Ground state of a quantum graph with four independent loops and one Dirichlet end

The wires are AB, AD, AF, BC, BE, BF, CD, CE, DF, EO of length 1. On each, the Hamiltonian is −d²/dx². At an end marked O, ψ = 0. At the vertices A to F, ψ is continuous and its outgoing slopes add up to zero. Bound the lowest level λ₁.

Bounds are rounded outwards (lower ones down, upper ones up), and the tabulated energies are rounded up. Gaps come from the printed bounds.

The total length is 10, and cutting EO would isolate a part from O, so rearrangement onto an interval with one free end gives λ₁ ≥ π²/400 ≥ 0.0246.

The torsion function w solves −w″ = 1. Its vertex values, named after the vertices, obey Σ(own − neighbour's)/ℓ = Σℓ/2, summed over a vertex's wires, of lengths ℓ:

6A − 2B − 2D − 2F = 3
−A + 4B − C − E − F = 2
−2B + 6C − 2D − 2E = 3
−2A − 2C + 6D − 2F = 3
−2B − 2C + 6E = 3
−2A − 2B − 2D + 6F = 3

So (A, B, C, D, E, F) = (121, 110, 106, 120, 76, 121)/8.

wire | ℓ | w, with x from the first end | maximum | ∫w | ∫w²
AB | 1 | 121/8 − 7x/8 − x²/2 | 121/8 at A | 697/48 | 211.0
AD | 1 | 121/8 + 3x/8 − x²/2 | 15.20 at x = 3/8 | 727/48 | 229.4
AF | 1 | 121/8 + x/2 − x²/2 | 61/4 at x = 1/2 | 365/24 | 231.3
BC | 1 | 55/4 − x²/2 | 55/4 at B | 163/12 | 184.5
BE | 1 | 55/4 − 15x/4 − x²/2 | 55/4 at B | 281/24 | 138.6
BF | 1 | 55/4 + 15x/8 − x²/2 | 121/8 at F | 697/48 | 211.0
CD | 1 | 53/4 + 9x/4 − x²/2 | 15 at D | 341/24 | 202.1
CE | 1 | 53/4 − 13x/4 − x²/2 | 53/4 at C | 275/24 | 132.5
DF | 1 | 15 + 5x/8 − x²/2 | 15.20 at x = 5/8 | 727/48 | 229.4
EO | 1 | 19/2 − 9x − x²/2 | 19/2 at E | 29/6 | 30.9

For a positive function, the least value of −w″/w is a lower bound (Barta), so λ₁ ≥ 1/max w ≥ 0.06557. As a trial state, w gives λ₁ ≤ ∫w/∫w² ≈ 130.33/1800.7, at most 0.07238.

A bound on λ₂ comes from the trace of the Green function. Between vertices it is the inverse R of the conductance matrix, and 32R has the lower triangle

A: 65
B: 50 52
C: 46 44 52
D: 56 48 48 64
E: 32 32 32 32 32
F: 57 50 46 56 32 65

Setting ψ = 0 at all vertices lowers no level, and reduces Σ1/λₙ by T = Σℓ(Rᵤᵤ + Rᵤᵥ + Rᵥᵥ)/3 = (167 + 185 + 187 + 148 + 116 + 167 + 164 + 116 + 185 + 32)/96 = 489/32. It leaves the lowest levels π² and π². So 1/λ₁ ≤ T + 1/π², or λ₁ ≥ 0.06500, and 1/λ₂ ≤ T + 2/π² − 1/0.07238, or λ₂ ≥ 0.599.

The energy of w is 130.33/1800.7 ≈ 0.07238, and its variance is 10/1800.7 − 0.07238² ≈ 0.000315. Temple's bound is 0.07238 − 0.000315/(0.599 − 0.07238), so λ₁ ≥ 0.07178, above Barta's 0.06557. Each further step solves −v″ = w and replaces w by v. The table gives its energy and variance, and Temple's bound both with λ₂ ≥ 0.599 and with λ₂ ≥ 1.39, which an exact count of levels proves.

step | upper | variance | lower, with 0.599 | with 1.39 | smaller gap/upper | time so far
1 | 0.072379 | 0.000315 | 0.07178 | 0.07213 | 0.34% | <1 ms
2 | 0.072277701 | 2.94×10⁻⁷ | 0.07227714 | 0.07227747 | 0.00032% | 1 ms
3 | 0.0722774922 | 7.2×10⁻¹⁰ | 0.0722774908 | 0.0722774916 | 8.3×10⁻⁷% | 3 ms